Weighted clusters for the spin-1/2 Heisenberg model on the triangular kagome lattice with the short diagonals of its dodecagons, J = (1, 1, 1, 1)

Spins 1/2 sit on the infinite triangular kagome lattice with the short diagonals of its dodecagons. Its 2D cell has nine sites (A1 to A3, B1 to B6), and B1(0,−1) is B1 shifted by (0,−1) cells. Each cell's 30 bonds form four symmetry classes:
class 1, J₁ = 1: A1–B1(0,−1), A1–B3(1,−1), A1–B4, A1–B6, A2–B1, A2–B2, A2–B4, A2–B5, A3–B2, A3–B3, A3–B5(−1,0), A3–B6 (making a connected net)
class 2, J₂ = 1: B1–B3(1,0), B1–B5, B2–B4, B2–B6, B3–B5(−1,0), B4–B6 (making triangles)
class 3, J₃ = 1: A1–A2, A1–A2(0,−1), A1–A3, A1–A3(1,−1), A2–A3, A2–A3(1,0) (short diagonals, making a connected net)
class 4, J₄ = 1: B1–B2, B1–B6(0,1), B2–B3, B3–B4(−1,1), B4–B5, B5–B6(1,0) (short diagonals, making hexagons)
H = Σ J Sᵢ·Sⱼ counts each bond once, with ħ = 1. Bound the ground-state energy per site, e.

Bounds are rounded outwards (lower ones down, upper ones up). Unless stated otherwise, gaps and percentages come from the printed numbers.

Let c₁, c₂, c₃, c₄ be the means of ⟨S·S⟩ over each class. Then e = (4/3)c₁ + (2/3)c₂ + (2/3)c₃ + (2/3)c₄. Adding angular momenta shows 2c₁ + c₄ ≥ −3/4 on a triangle (A2, B1, B2), 3c₂ ≥ −3/4 on a triangle (B1, B5, B3(1,0)) and 3c₃ ≥ −3/4 on a triangle (A1, A2, A3). Multiplying by 2/3, 2/9 and 2/9 and summing gives e ≥ −0.8334.

Any state bounds e from above. These repeat a unit along the given cell vectors, perhaps with commuting or disjoint gates on top, so that interval arithmetic can evaluate them on the infinite lattice.
optimized unit | repeated by | e ≤
nine unentangled spins | (1,0) (0,1) | −0.4166
nine spins with 30 commuting gates exp(−iθSᶻSᶻ), one a bond, in local axes | (1,0) (0,1) | −0.5432
one 16-site and one 11-site cluster | (1,0) (1,−3) | −0.5348
one 16-site and one 11-site cluster joined by five 4-site gates | (1,0) (1,−3) | −0.5646

For Anderson's cluster bound, spread one cell's total couplings, 12 for c₁, 6 for c₂, 6 for c₃ and 6 for c₄, over the matching terms in a cluster, to make an operator W. Averaged over its symmetry copies, ⟨W⟩ = 9e in the ground state, so e ≥ λ/9 for its lowest eigenvalue λ. The weights can be tuned, and other terms added with weights that cancel over equivalent places, since neither changes that average. These are five of 46 clusters tried with tuned weights, each the best trade-off of bound and simplicity in its size range, except V, picked as a weaker contrast:
I, a class-3 triangle with four of its 15 neighbours: A1, A2, A3, B2, B4, B6, B1
II, a class-3 triangle with six of its 15 neighbours: A1, A2, A3, B2, B4, B6, B1, B5, B3
III, a class-2 triangle with seven of its nine neighbours and one further site: B1, B5, B3(1,0), A1(0,1), A2, A3(1,0), B4(0,1), B6(0,1), B2(0,1), B2, B2(1,0)
IV, a triangle with its nine neighbours and one further site: B1, A1(0,1), B3(1,0), B5, B4(0,1), B6(0,1), B2(0,1), A2, A3(1,0), A2(0,1), A3(0,1), B2, B2(1,0)
V, A1 with its eight neighbours and four further sites: A1, B4, B6, B1(0,−1), B3(1,−1), A2, A3, A2(0,−1), A3(1,−1), B5, B2(0,−1), B5(−1,0), B2(1,−1)

The table has certified lower bounds on e, with the number of free weights in brackets. The gap is from a row's best bound to the best trial state's energy, relative to that energy's magnitude, 0.5646.
cluster | sites | bonds by class | equal weights | tuned weights | added pair terms | added four-site terms | gap | seconds
I | 7 | 7+3+3+1 | −0.9419 | −0.7867 (10) | −0.7861 (12) | −0.7561 (47) | 34% | 0.2
II | 9 | 9+4+3+3 | −0.8040 | −0.7075 (15) | −0.7011 (25) | not run | 24% | 0.3
III | 11 | 10+6+3+4 | −0.7614 | −0.6912 (9) | −0.6797 (16) | −0.6723 (134) | 19% | 10
IV | 13 | 14+6+6+4 | −0.7547 | −0.6661 (13) | −0.6558 (24) | not run | 16% | 4
V | 13 | 12+2+6+6 | −0.9324 | −0.7677 (4) | −0.7668 (6) | not run | 36% | 1
On IV, tuned weights close 47% of the gap from −0.7547 and added pair terms 5.4%. The 11 sites of III beat the 13 of V by 0.0945.

Number the sites of IV from 1 to 13. Each row's terms share its weight evenly.
for | terms | equal weight | mean in a ground state of that W | tuned weight
c₁ | 1–2, 2–3 | 12/7 | −0.110 | 4.62
c₁ | 1–8, 3–9 | 12/7 | 0.123 | 2.5
c₁ | 2–5, 2–6 | 12/7 | −0.067 | 3.09
c₁ | 4–8, 4–9 | 12/7 | −0.436 | 0.16
c₁ | 5–10, 6–11 | 12/7 | −0.210 | 0.16
c₁ | 7–10, 7–11 | 12/7 | −0.278 | 0.08
c₁ | 8–12, 9–13 | 12/7 | −0.226 | 1.39
c₂ | 1–3 | 1 | −0.098 | 2.16
c₂ | 1–4, 3–4 | 2 | −0.162 | 2.8
c₂ | 5–6 | 1 | −0.271 | 0.26
c₂ | 5–7, 6–7 | 2 | −0.189 | 0.78
c₃ | 2–8, 2–9 | 2 | −0.395 | 2.53
c₃ | 2–10, 2–11 | 2 | −0.172 | 2.25
c₃ | 8–9 | 1 | 0.222 | 0.71
c₃ | 10–11 | 1 | −0.176 | 0.51
c₄ | 1–6, 3–5 | 3 | −0.286 | 3.48
c₄ | 1–12, 3–13 | 3 | −0.570 | 2.52
Equal weights let c₁ be −0.436 on 4–8 but 0.123 on the equivalent 1–8. Tuning gives these two terms the weights 0.080 and 1.3, and both means become −0.158 in a mixture of the tuned W's lowest states. For total Sᶻ = 1/2, 3/2, 5/2, 7/2, 9/2, W's lowest levels are −5.9946, −5.9340, −5.6907, −5.2758, −3.7401, and no other sector goes below the least of them. With these rounded weights, interval Cholesky factorization proves W ≥ −5.9946, so e ≥ −0.6661.

That optimum still tells apart operators that the lattice makes equivalent. Added terms equalize the sets (a), (b) and (c) in turn, each the best of up to four tried, using seven of the eleven further free weights.
set | added terms | mean just before its turn | weight
(a) | S·S on 1–10, 3–11 | −0.059 | 0.92
(a) | S·S on 5–8, 6–9 | −0.111 | −0.19
(a) | S·S on 8–13, 9–12 | −0.195 | −0.73
(b) | S·S on 1–9, 3–8 | 0.168 | −0.66
(b) | S·S on 2–4 | 0.210 | 0.15
(b) | S·S on 2–7 | 0.171 | −0.12
(b) | S·S on 5–11, 6–10 | 0.208 | 0.63
(c) | S·S on 1–7, 3–7 | −0.030 | −0.19
(c) | S·S on 1–13, 3–12 | 0.022 | 0.37
(c) | S·S on 4–5, 4–6 | −0.041 | −0.18
The 17 earlier weights are now 4.98, 2.16, 3.32, 0.15, 0.37, 0.07, 0.95, 2.42, 2.71, 0.34, 0.53, 2.54, 2.53, 0.49, 0.44, 3.35, 2.65. With this rounding, W ≥ −5.9159, so e ≥ −0.6574, a gain of 0.0087. With unrounded weights, the three steps bring 56%, 31% and 13% of the gain. The table's −0.6558 comes from a separate certificate, with all 24 free weights tuned to seven decimals.

The best lower bound is the table's entry for IV with added pair terms, whose certificate isn't printed. So −0.6558 ≤ e ≤ −0.5646, which is 0.1480 to 0.2392 below the unentangled state's −0.4166.
uncertified mean | optimum of cluster IV | best trial state | difference × coefficient in e
c₁ | −0.1461 | −0.1662 | −0.0268
c₂ | −0.1909 | −0.1860 | 0.0033
c₃ | −0.1980 | −0.1485 | 0.0330
c₄ | −0.3026 | −0.1801 | 0.0817
The last column adds up to 0.0912, which is cluster IV's gap.

Retuning cluster IV, without added terms, at other values of J₂ gives these bounds, beside its uncertified means:
J₂ | e ≥ | c₁ | c₂ | c₃ | c₄
0.25 | −0.5852 | −0.15 | −0.11 | −0.20 | −0.36
0.5 | −0.6075 | −0.15 | −0.15 | −0.20 | −0.33
0.75 | −0.6352 | −0.16 | −0.18 | −0.20 | −0.31
1.25 | −0.6992 | −0.16 | −0.20 | −0.20 | −0.28
1.5 | −0.7341 | −0.16 | −0.21 | −0.20 | −0.27
2 | −0.8073 | −0.16 | −0.22 | −0.20 | −0.24
Used as a trial state at another J₂, the original ground state has energy e + ((2/3)c₂)(J₂ − 1), which can't be below that row's bound. Since e ≤ −0.5646, J₂ = 2 gives c₂ ≥ (−0.8073 + 0.5646)/(2/3) ≥ −0.365 and J₂ = 0.25 gives c₂ ≤ (−0.5852 + 0.5646)/(−0.5) ≤ 0.042.